Building T2′ squares by hand from pair amplitudes: hydrazine with the three bonds at N2 in one plane, in 6-311G

Hydrazine (H₄N₂, SMILES NN, with its heavy atoms numbered from the left), with the three bonds at N2 in one plane. Its nuclei are fixed at these points, in Å:
N1 −0.058 0.105 −0.723
N2 0.01 −0.013 0.696
H3 0.862 0.114 −1.168
H4 −0.574 −0.696 −1.076
H5 −0.247 0.8 1.249
H6 0.299 −0.861 1.187
We keep 14 electrons in 36 localized RHF/6-311G orbitals, and freeze 4 core electrons. Filled in Hartree–Fock: 1 = sp(N1), 2 = σ(N1–N2), 3 = σ(N1–H3), 4 = σ(N1–H4), 5 = p(N2), 6 = σ(N2–H5), 7 = σ(N2–H6). Empty: 8 = σ*(N1–N2), 9 = σ*(N1–H3), 10 = σ*(N1–H4), 11 = σ*(N2–H5), 12 = σ*(N2–H6). Outer (empty, and beyond the valence shells): 13–20 = s, s′, px, py, pz, px′, py′, pz′ on N1; 21–28 = s, s′, px, py, pz, px′, py′, pz′ on N2; 29–30 = s, s′ on H3; 31–32 = s, s′ on H4; 33–34 = s, s′ on H5; 35–36 = s, s′ on H6.

H is the Hamiltonian in these orbitals, defined by its integrals rounded to doubles, and E₀ is its lowest singlet energy, in this finite basis and not the continuum. Energies are in millihartree, measured from the Hartree–Fock energy, rounded to −111.14631 hartree. Hartree–Fock means the solution that our iterations reach, which need not be the lowest. Bounds are proved, rounding errors included, and other numbers are only computed. The bounds are rounded outwards, and the windows between them come from the printed numbers. A solve can stop short of its optimum, usually by under 0.1 millihartree, so two solves of the same program can differ slightly.

A lower bound L comes from a semidefinite program that writes H − L as a sum of squares, plus terms that vanish at this electron number and spin. The P, Q and G conditions supply the squares O†O in which O is a sum of terms a_p a_q (P), of terms a†_p a†_q (Q), or of terms a†_p a_q and a constant (G). The T2′ condition supplies (C + u)†(C + u) + (C + v)(C + v)†, whose three-body parts cancel. Here C is a sum of cubic terms a†_p a_q a_r, and u and v are sums of single annihilators. We use the doublet part of T2′, in which C has spin ½ and is a sum of terms E_pq a_r, where E_pq = a†_p↑ a_q↑ + a†_p↓ a_q↓. The dual program minimizes the energy over one- and two-electron density matrices that give the vanishing terms a zero mean and no allowed square a negative one. No real state need have these relaxed density matrices.

An upper bound comes from a trial state, for which we try two or more choices of orbitals and starting point, suggested by a rough solve with T2′, and keep the most promising. Apart from the bound, we compute the state's second-order perturbation correction, from a random sample of its terms if there are too many to sum.

A selected-CI trial state of about 1 million determinants in localized orbitals gives E₀ ≤ −263.4, and second-order perturbation theory would lower its energy by 3.2. P, Q and G give E₀ ≥ −336.2, so the window between the bounds is 72.8 wide.

We try to raise that bound with squares whose cubic coefficients come from a formula. Let i and j be filled orbitals and a and b empty ones, and suppose that the ground state has the amplitude t_ij,ab on the excitation i↑ j↓ → a↑ b↓. To first order in t it is annihilated by a_a − Σ t_ij,ab E_bj a_i, and by the adjoint of a_i + Σ t_ij,ab E_jb a_a. So we make one T2′ square for each orbital, averaged over the two spins, with an adjustable scale κ. An empty orbital's has u = a_a, v = 0 and C = −κ Σ_ijb t_ij,ab E_bj a_i. A filled orbital's has u = 0, v = a_i and C = κ Σ_jab t_ij,ab E_jb a_a.

In order of the orbitals, the diagonal of the Fock matrix is f = −467, −834, −809, −810, −399, −819, −827, 564, 591, 594, 613, 603, 2710, 35225, 892, 911, 893, 4199, 4135, 4216, 2652, 35218, 918, 919, 860, 4110, 4254, 4258, 457, 2545, 460, 2535, 453, 2556, 441, 2549. We put the Fermi level at 20, and weight each square by its orbital's distance w from that, times a common factor θ.

We compare three sources of amplitudes. One is first-order perturbation theory, t = −(ai|bj)/Δ with Δ = f_a + f_b − f_i − f_j. The others are ⟨a†_a↑ a†_b↓ a_j↓ a_i↑⟩ in the trial state, and in the relaxed density matrices of P, Q and G. Here are some large ones.
i,j → a,b | (ai|bj) | Δ | first order | trial state | relaxed
1,1 → 8,8: sp(N1), sp(N1) → σ*(N1–N2), σ*(N1–N2) | 34 | 2062 | −0.016 | −0.023 | −0.041
1,1 → 16,16: sp(N1), sp(N1) → outer py(N1), outer py(N1) | 84 | 2756 | −0.030 | −0.036 | −0.044
2,2 → 8,8: σ(N1–N2), σ(N1–N2) → σ*(N1–N2), σ*(N1–N2) | 189 | 2796 | −0.068 | −0.087 | −0.101
2,4 → 8,10: σ(N1–N2), σ(N1–H4) → σ*(N1–N2), σ*(N1–H4) | 57 | 2802 | −0.020 | −0.021 | −0.026
2,5 → 8,23: σ(N1–N2), p(N2) → σ*(N1–N2), outer px(N2) | −72 | 2715 | 0.027 | 0.027 | 0.033
3,1 → 9,16: σ(N1–H3), sp(N1) → σ*(N1–H3), outer py(N1) | 64 | 2778 | −0.023 | −0.025 | −0.026
3,3 → 9,9: σ(N1–H3), σ(N1–H3) → σ*(N1–H3), σ*(N1–H3) | 172 | 2800 | −0.061 | −0.082 | −0.102
3,4 → 9,10: σ(N1–H3), σ(N1–H4) → σ*(N1–H3), σ*(N1–H4) | 59 | 2804 | −0.021 | −0.021 | −0.020
4,4 → 10,10: σ(N1–H4), σ(N1–H4) → σ*(N1–H4), σ*(N1–H4) | 172 | 2808 | −0.061 | −0.082 | −0.101
5,5 → 8,8: p(N2), p(N2) → σ*(N1–N2), σ*(N1–N2) | 28 | 1926 | −0.015 | −0.022 | −0.043
5,5 → 23,23: p(N2), p(N2) → outer px(N2), outer px(N2) | 118 | 2634 | −0.045 | −0.050 | −0.053
6,6 → 11,11: σ(N2–H5), σ(N2–H5) → σ*(N2–H5), σ*(N2–H5) | 169 | 2864 | −0.059 | −0.078 | −0.094
7,5 → 12,23: σ(N2–H6), p(N2) → σ*(N2–H6), outer px(N2) | 80 | 2747 | −0.029 | −0.031 | −0.037
7,7 → 12,12: σ(N2–H6), σ(N2–H6) → σ*(N2–H6), σ*(N2–H6) | 168 | 2860 | −0.059 | −0.078 | −0.095

On its own, a square can raise the bound only if it has a negative mean at those relaxed density matrices. In thousandths, for one spin, its mean is α − 2βκ + γκ², where α is the orbital's particle or hole number. This is least at κ = β/γ, which we round, or set to 0 if γ < 0.05. We keep the squares whose mean is then negative. We subtract them from H with their weights θw, and bound the rest with P, Q and G. The old relaxed density matrices are still allowed there, so the gain is at most −θ Σ w × mean, which we round up.

Amplitudes from perturbation theory.
orbital | w | α | β | γ | κ | mean
1 sp(N1) | 487 | 26.97 | 13.99 | 9.38 | 1.5 | 6.11
2 σ(N1–N2) | 854 | 22.50 | 20.60 | 15.22 | 1.4 | −5.35
3 σ(N1–H3) | 829 | 19.46 | 14.87 | 10.43 | 1.4 | −1.73
4 σ(N1–H4) | 830 | 18.97 | 14.85 | 10.47 | 1.4 | −2.09
5 p(N2) | 419 | 31.34 | 14.55 | 10.84 | 1.3 | 11.83
6 σ(N2–H5) | 839 | 18.02 | 14.30 | 10.14 | 1.4 | −2.15
7 σ(N2–H6) | 847 | 18.25 | 14.31 | 10.07 | 1.4 | −2.08
8 σ*(N1–N2) | 544 | 26.63 | 20.04 | 13.27 | 1.5 | −3.63
9 σ*(N1–H3) | 571 | 19.20 | 13.02 | 8.72 | 1.5 | −0.24
10 σ*(N1–H4) | 574 | 18.51 | 12.67 | 8.58 | 1.5 | −0.19
11 σ*(N2–H5) | 593 | 17.19 | 11.84 | 8.23 | 1.4 | 0.17
12 σ*(N2–H6) | 583 | 18.48 | 12.43 | 8.54 | 1.5 | 0.41
13 outer s(N1) | 2690 | 3.49 | 1.74 | 0.95 | 1.8 | 0.30
15 outer px(N1) | 872 | 5.21 | 3.84 | 2.90 | 1.3 | 0.13
29 outer s(H3) | 437 | 1.82 | 0.92 | 0.56 | 1.6 | 0.31
The other outer orbitals add 0.0 to −Σ w × mean.
The gain is at most 13.6 θ.
θ | largest possible gain | E₀ ≥ | gain
0.05 | 0.7 | −335.5 | 0.7
0.1 | 1.4 | −335.0 | 1.2
0.2 | 2.8 | −334.4 | 1.8
0.4 | 5.5 | −336.4 | −0.2
0.3 | 4.1 | −334.6 | 1.6
0.25 | 3.4 | −334.4 | 1.8

Amplitudes from the trial state.
orbital | w | α | β | γ | κ | mean
1 sp(N1) | 487 | 26.97 | 17.66 | 12.64 | 1.4 | 2.30
2 σ(N1–N2) | 854 | 22.50 | 24.29 | 18.64 | 1.3 | −9.15
3 σ(N1–H3) | 829 | 19.46 | 18.47 | 14.00 | 1.3 | −4.90
4 σ(N1–H4) | 830 | 18.97 | 18.33 | 13.90 | 1.3 | −5.20
5 p(N2) | 419 | 31.34 | 17.66 | 12.99 | 1.4 | 7.35
6 σ(N2–H5) | 839 | 18.02 | 17.45 | 13.18 | 1.3 | −5.08
7 σ(N2–H6) | 847 | 18.25 | 17.63 | 13.28 | 1.3 | −5.14
8 σ*(N1–N2) | 544 | 26.63 | 24.83 | 17.88 | 1.4 | −7.85
9 σ*(N1–H3) | 571 | 19.20 | 16.63 | 12.49 | 1.3 | −2.93
10 σ*(N1–H4) | 574 | 18.51 | 16.03 | 12.13 | 1.3 | −2.67
11 σ*(N2–H5) | 593 | 17.19 | 14.88 | 11.28 | 1.3 | −2.43
12 σ*(N2–H6) | 583 | 18.48 | 15.76 | 11.87 | 1.3 | −2.44
13 outer s(N1) | 2690 | 3.49 | 2.75 | 2.04 | 1.3 | −0.21
15 outer px(N1) | 872 | 5.21 | 4.27 | 3.08 | 1.4 | −0.71
29 outer s(H3) | 437 | 1.82 | 1.08 | 0.66 | 1.6 | 0.05
The other outer orbitals add 4.3 to −Σ w × mean.
The gain is at most 40.7 θ.
θ | largest possible gain | E₀ ≥ | gain
0.12 | 4.9 | −331.9 | 4.3
0.24 | 9.8 | −329.1 | 7.1
0.48 | 19.6 | −489.6 | −153.4
0.36 | 14.7 | −332.8 | 3.4
0.3 | 12.3 | −329.2 | 7.0
0.18 | 7.4 | −330.2 | 6.0

Amplitudes from the relaxed density matrices.
orbital | w | α | β | γ | κ | mean
1 sp(N1) | 487 | 26.97 | 32.51 | 32.25 | 1.0 | −5.80
2 σ(N1–N2) | 854 | 22.50 | 38.84 | 38.82 | 1.0 | −16.36
3 σ(N1–H3) | 829 | 19.46 | 30.38 | 30.22 | 1.0 | −11.08
4 σ(N1–H4) | 830 | 18.97 | 30.11 | 29.98 | 1.0 | −11.27
5 p(N2) | 419 | 31.34 | 30.56 | 30.31 | 1.0 | 0.53
6 σ(N2–H5) | 839 | 18.02 | 29.35 | 29.20 | 1.0 | −11.48
7 σ(N2–H6) | 847 | 18.25 | 29.80 | 29.62 | 1.0 | −11.73
8 σ*(N1–N2) | 544 | 26.63 | 43.45 | 43.23 | 1.0 | −17.04
9 σ*(N1–H3) | 571 | 19.20 | 27.45 | 27.21 | 1.0 | −8.49
10 σ*(N1–H4) | 574 | 18.51 | 26.27 | 26.06 | 1.0 | −7.97
11 σ*(N2–H5) | 593 | 17.19 | 24.47 | 24.24 | 1.0 | −7.51
12 σ*(N2–H6) | 583 | 18.48 | 25.88 | 25.66 | 1.0 | −7.62
13 outer s(N1) | 2690 | 3.49 | 4.87 | 4.79 | 1.0 | −1.46
15 outer px(N1) | 872 | 5.21 | 7.64 | 7.51 | 1.0 | −2.56
29 outer s(H3) | 437 | 1.82 | 2.40 | 2.33 | 1.0 | −0.65
The other outer orbitals add 25.0 to −Σ w × mean.
The gain is at most 114.0 θ.
θ | largest possible gain | E₀ ≥ | gain
0.05 | 5.7 | −332.4 | 3.8
0.1 | 11.4 | −332.3 | 3.9
0.2 | 22.8 | −342.9 | −6.7
0.15 | 17.1 | −335.8 | 0.4
0.12 | 13.7 | −333.3 | 2.9
0.08 | 9.2 | −331.9 | 4.3

The best of these tries gains 7.1, with amplitudes from the trial state and θ = 0.24. If the program may instead choose any squares of the same terms E_bj a_i and E_jb a_a, with any u and v, then E₀ ≥ −304.3, a window of 40.9. With all cubic terms, E₀ ≥ −268.4, a window of 5.0.